Closed-form bounds for a C₂₂H₁₆ hydrocarbon with four hexagons in the Hubbard model

The molecule is C₂₂H₁₆, with the SMILES C=C1C=CC2=C3C(=CC=C2C=CC2=CC=CC=C2)C=CC=C13. Its 22 carbons, numbered in that order, have one π orbital each, and the 25 bonds are 1–2–…–18, 19–20–21–22, 2–22, 5–10, 6–22, 7–19 and 13–18. The Hamiltonian is H = −t Σ hᵢⱼ + U Σ nᵢ↑nᵢ↓, where hᵢⱼ = Σσ (c†ᵢσ cⱼσ + h.c.) hops along a bond. Here t = 1 and U = 8, so energies are in units of t.

We bracket E₀, the lowest energy of this finite lattice model with 22 π electrons, from the bond graph and its spectrum. Working figures are rounded, while bounds come from interval arithmetic.

Bounds are rounded outwards (lower ones down, upper ones up), and working figures to the nearest. Gaps and percentages come from the printed bounds.

The graph is bipartite, with the 11 atoms 1, 3, 5, 7, 9, 11, 13, 15, 17, 20 and 22 on one sublattice and 11 on the other, so by Lieb's theorem the ground state has spin 0. Its adjacency matrix A has no zero eigenvalues, and the eigenvalues are ±x, where y = x² solves y¹¹ − 25y¹⁰ + 265y⁹ − … − 36 = 0. So x = 2.5062, 2.1582, 1.9198, 1.7984, 1.4342, 1.1680, 1.1149, 1 (twice), 0.6349 and 0.2709. Dropping the repulsion gives E₀ ≥ −2Σx ≥ −30.012.

Langer and Mattis's bound splits H − 44 by spin, into two copies of Tσ + 2Σsᵢ(nᵢσ − ½), where Tσ is one spin's hopping and sᵢ = 2nᵢ,−σ − 1 = ±1 is conserved. With s the diagonal matrix of those signs, each is at least −½tr√(A² + 4 − 2(As + sA)). Changing sign on one sublattice reverses only the last term, so by concavity it can be dropped:
E₀ ≥ 44 − tr√(A² + 4) ≈ 44 − 2(3.2064 + 2.9424 + 2.7723 + 2.6897 + 2.4611 + 2.3161 + 2.2898 + 2×2.2361 + 2.0984 + 2.0183) = −10.5334, and the certified bound is E₀ ≥ −10.534.

Counting closed walks avoids the eigenvalues. From tr A² = 50, Jensen's inequality gives E₀ ≥ 44 − 22√(25/11 + 4) ≥ −11.100. The graph has 25 bonds, 35 two-bond paths, 49 three-bond paths, seven three-armed stars and four 6-cycles, so tr A⁴ = 2×25 + 4×35 = 190 and tr A⁶ = 2×25 + 12×35 + 6×49 + 12×7 + 12×4 = 896. The Gauss rule with these moments of y = x² has nodes at the roots of 140y² − 851y + 725, 1.0247 and 5.0539, with weights 15.1855 and 6.8145. It can only overestimate √(y + 4), whose fourth derivative is negative, so E₀ ≥ −10.545, which recovers 98% of the 0.566 that Jensen lost.

For upper bounds, let the two spins fill the negative levels of −A with opposite staggered potentials ±Δ. At Δ = 3.7, with ω = √(x² + Δ²), each eigenvalue ±x contributes −x²/ω to the hopping energy and Δ/ω to the total staggered moment.

x | eigenvalues | ω | x²/ω | Δ/ω
2.5062 | 2 | 4.4689 | 1.4055 | 0.8279
2.1582 | 2 | 4.2834 | 1.0874 | 0.8638
1.9198 | 2 | 4.1684 | 0.8842 | 0.8876
1.7984 | 2 | 4.1139 | 0.7862 | 0.8994
1.4342 | 2 | 3.9682 | 0.5184 | 0.9324
1.1680 | 2 | 3.8800 | 0.3516 | 0.9536
1.1149 | 2 | 3.8643 | 0.3217 | 0.9575
1.0000 | 4 | 3.8328 | 0.2609 | 0.9654
0.6349 | 2 | 3.7541 | 0.1074 | 0.9856
0.2709 | 2 | 3.7099 | 0.0198 | 0.9973

The hopping energy is −12.0080, and the moment per atom is m = 0.93054. Each atom's double occupancy is (1 − mᵢ²)/4, and uneven moments only lower the total, so this spin-density wave's repulsion is at most 44(1 − m²) ≈ 5.9002, and E₀ ≤ −6.107. A self-consistent unrestricted determinant reaches −6.117, with |n↑ − n↓| = 0.97 (1), 0.94 (3, 4, 8, 9, 11, 12, 14, 15, 16, 17, 18, 19, 20, 21) and 0.91 (2, 5, 6, 7, 10, 13, 22) on the atoms in brackets.

A product of singlets puts the six-electron ground state on the hexagons {5, 6, 7, 8, 9, 10} and {13, 14, 15, 16, 17, 18} (at most −2.0481 each) and the two-electron one on 1–2, 3–4, 11–12, 19–20 and 21–22 (4 − √20 = −0.4721 each). The other eight bonds average to zero, so E₀ ≤ −6.456.

With the product of singlets, −10.534 ≤ E₀ ≤ −6.456, a gap of 63% of that state's binding energy from separate atoms. Redoing the closed-form constructions at other U, with Δ retuned (to 0, the free determinant, for U ≤ 1), gives:

U | E₀ ≥ | ≤ spin-density wave | ≤ product of singlets | gap to the best of these
0.5 | −27.441 | −27.261 | −23.378 | 0.66%
1 | −25.198 | −24.511 | −21.009 | 2.8%
2 | −21.492 | −19.018 | −16.999 | 13%
4 | −16.265 | −11.487 | −11.479 | 42%
16 | −5.925 | −3.106 | −3.351 | 77%